A one-dimensional cluster ABCD with contact forces

The real line holds one particle A of mass 2, one particle B of mass 1, one particle C of mass 1 and one particle D of mass 2. H = Σpᵢ²/2mᵢ + Σgᵢⱼδ(xᵢ − xⱼ) over six pairs (ħ = 1), where g(AB) = −3, g(AC) = −2, g(AD) = 1, g(BC) = −1, g(BD) = −1 and g(CD) = −2. Is ABCD stable, and where is the bottom E of its spectrum?

Decimal bounds, including those on the margin of stability, are rounded outwards (lower ones down, upper ones up). Percentages come from the printed bounds.

A pair of reduced mass μ has the cusp exp(−κ|x|), with κ = −μg: κ(AB) = 3 × 2/3 = 2, κ(AC) = 2 × 2/3 = 4/3, κ(AD) = −1 × 1 = −1, κ(BC) = 1 × 1/2 = 1/2, κ(BD) = 1 × 2/3 = 2/3 and κ(CD) = 2 × 2/3 = 4/3. So AB is bound at −½ × 2 × 3 = −3, AC is bound at −½ × 4/3 × 2 = −4/3, BC is bound at −½ × 1/2 × 1 = −1/4, BD is bound at −½ × 2/3 × 1 = −1/3 and CD is bound at −½ × 4/3 × 2 = −4/3.

Hall–Post: the internal kinetic energy is the sum of the pairs' relative ones with weights (mᵢ + mⱼ)/6, and each weight divides that pair's energy. Dropping the AD repulsion leaves E ≥ −3/(1/2) − (4/3)/(1/2) − (1/4)/(1/3) − (1/3)/(1/2) − (4/3)/(1/2) = −51/4 = −12.7500.

Barta: E is at least the least Hψ/ψ of any positive ψ. The product ψ of the six cusps cancels every δ, and decays in each gap at the rate a = Σκ of the pairs spanning it. With vᵢ = −∂ᵢ ln ψ/mᵢ, the twelve orderings up to reflection have
ordering | a | v | Hψ/ψ = −Σ½mv² | probability, rounded to sum to 1
ABCD | 7/3, 3/2, 1 | −7/6, 5/6, 1/2, 1/2 | −25/12 | 0.2447
ABDC | 7/3, 3/2, 19/6 | −7/6, 5/6, −5/6, 19/6 | −89/12 | 0.0773
ACBD | 7/3, 17/6, 1 | −7/6, −1/2, 11/6, 1/2 | −41/12 | 0.1295
ACDB | 7/3, 17/6, 19/6 | −7/6, −1/2, −1/6, 19/6 | −235/36 | 0.0409
ADBC | 7/3, 16/3, 19/6 | −7/6, −3/2, 13/6, 19/6 | −395/36 | 0.0217
ADCB | 7/3, 16/3, 19/6 | −7/6, −3/2, 13/6, 19/6 | −395/36 | 0.0217
BACD | 19/6, 3/2, 1 | −19/6, 5/6, 1/2, 1/2 | −73/12 | 0.1803
BADC | 19/6, 3/2, 19/6 | −19/6, 5/6, −5/6, 19/6 | −137/12 | 0.0569
BCAD | 19/6, 16/3, 1 | −19/6, −13/6, 13/6, 1/2 | −443/36 | 0.0507
BDAC | 19/6, 17/6, 19/6 | −19/6, 1/6, −1/6, 19/6 | −121/12 | 0.0301
CABD | 19/6, 17/6, 1 | −19/6, 1/6, 11/6, 1/2 | −251/36 | 0.0955
CBAD | 19/6, 16/3, 1 | −19/6, −13/6, 13/6, 1/2 | −443/36 | 0.0507
The least value, in BCAD and CBAD, proves E ≥ −443/36 ≥ −12.3056. The probabilities go as 1/Πa, and averaging with their unrounded values gives E ≤ −6.2329.

The v need not be a gradient. Squaring ∂ᵢ + mᵢvᵢ proves E ≥ −max Σ½mv² whenever the separation speeds of two neighbours, before and after their exchange, add up to at least −2g: 6 for AB, 4 for AC, −2 for AD, 2 for BC, 2 for BD and 4 for CD. The optimum rounds to this, with v reversed and negated in mirror images.
ordering | v | Σ½mv²
ABCD | −2.18, 0.7, 0.54, 1.55 | 7.5457
ABDC | −1.74, 0.99, −0.17, 2.82 | 7.52275
ACBD | −2.04, −0.28, 1.88, 1.25 | 7.5305
ACDB | −1.63, −0.56, 0.4, 3.03 | 7.56415
ADBC | −0.73, −1.44, 1.72, 2.62 | 7.5179
ADCB | −0.72, −1.43, 1.61, 2.71 | 7.5314
BACD | −3.25, −0.13, 0.67, 1.42 | 7.539
BADC | −2.58, 0.69, −0.69, 2.56 | 7.5572
BCAD | −2.6, −1.52, 1.68, 0.39 | 7.5097
BDAC | −2.77, 0.34, −0.28, 2.65 | 7.5417
CABD | −2.84, −0.6, 2.09, 0.98 | 7.53725
CBAD | −2.54, −1.62, 1.69, 0.4 | 7.5541
In BADC, for instance, BA has 3.27 + 2.73 = 6 with ABDC, AD has −1.38 − 0.62 = −2 with BDAC and DC has 3.25 + 0.75 = 4 with BACD. Hence E ≥ −7.56415.

For an upper bound, let the rate in a gap depend freely on the two groups that it separates: a = 3.2 for A–BCD, 3 for B–ACD, 2.9 for C–ABD, 1.9 for D–ABC, 2.4 for AB–CD, 3.6 for AC–BD and 4.9 for AD–BC.
ordering | probability, rounded to sum to 1 | v | Σ½mv² | contacts Σga
ABCD | 0.1350 | −1.6, 0.8, 0.5, 0.95 | 3.908 | −9.6 − 2.4 − 3.8 = −15.8
ABDC | 0.0885 | −1.6, 0.8, −0.25, 2.9 | 7.148 | −9.6 − 2.4 − 5.8 = −17.8
ACBD | 0.0900 | −1.6, −0.4, 1.7, 0.95 | 4.988 | −6.4 − 3.6 − 1.9 = −11.9
ACDB | 0.0570 | −1.6, −0.4, 0.3, 3 | 7.230 | −6.4 − 7.2 − 3 = −16.6
ADBC | 0.0433 | −1.6, −0.85, 2, 2.9 | 9.488 | 3.2 − 4.9 − 2.9 = −4.6
ADCB | 0.0419 | −1.6, −0.85, 1.9, 3 | 9.588 | 3.2 − 9.8 − 3 = −9.6
BACD | 0.1441 | −3, 0.3, 0.5, 0.95 | 5.618 | −9 − 4.8 − 3.8 = −17.6
BADC | 0.0944 | −3, 0.3, −0.25, 2.9 | 8.858 | −9 + 2.4 − 5.8 = −12.4
BCAD | 0.0706 | −3, −1.9, 1.5, 0.95 | 9.458 | −3 − 9.8 + 1.9 = −10.9
BDAC | 0.0629 | −3, −0.3, 0.35, 2.9 | 8.918 | −3 + 3.6 − 5.8 = −5.2
CABD | 0.0993 | −2.9, −0.35, 1.7, 0.95 | 6.675 | −5.8 − 10.8 − 1.9 = −18.5
CBAD | 0.0730 | −2.9, −2, 1.5, 0.95 | 9.358 | −2.9 − 14.7 + 1.9 = −15.7
The unrounded entries give E ≤ −7.0595, and sums of 3, 8 and 24 such functions give −7.1546, −7.1993 and −7.2158 (1.1 s).

Against E ≤ −7.2158, relative gaps are 77% for Hall–Post, 71% for Barta and 4.5% for the unrounded v, whose bound is −7.5384 (30 ms). Dropping the AD repulsion lowers that to −8.449. Uncertified, the optimum's multipliers (and the trial state) give probability 0.111 (0.136) to BACD, 0.083 (0.113) to ABCD and 0.100 (0.105) to CABD, the trial state's three likeliest orderings, while ⟨δ⟩ is 2.17 (2.17) for AB, 1.72 (1.67) for AC, 0.59 (0.88) for AD, 1.37 (1.34) for BC, 1.19 (1.16) for BD and 1.59 (1.49) for CD.

The same bound on the fragments gives thresholds of at least −5.4678 for D + ABC, −13/3 for AB + CD, at least −3.2098 for C + ABD, at least −2.6894 for B + ACD, at least −2.3705 for A + BCD, −5/3 for AC + BD and −1/4 for AD + BC. So ABCD is stable, by at least 1.7480, or about 24% of |E|.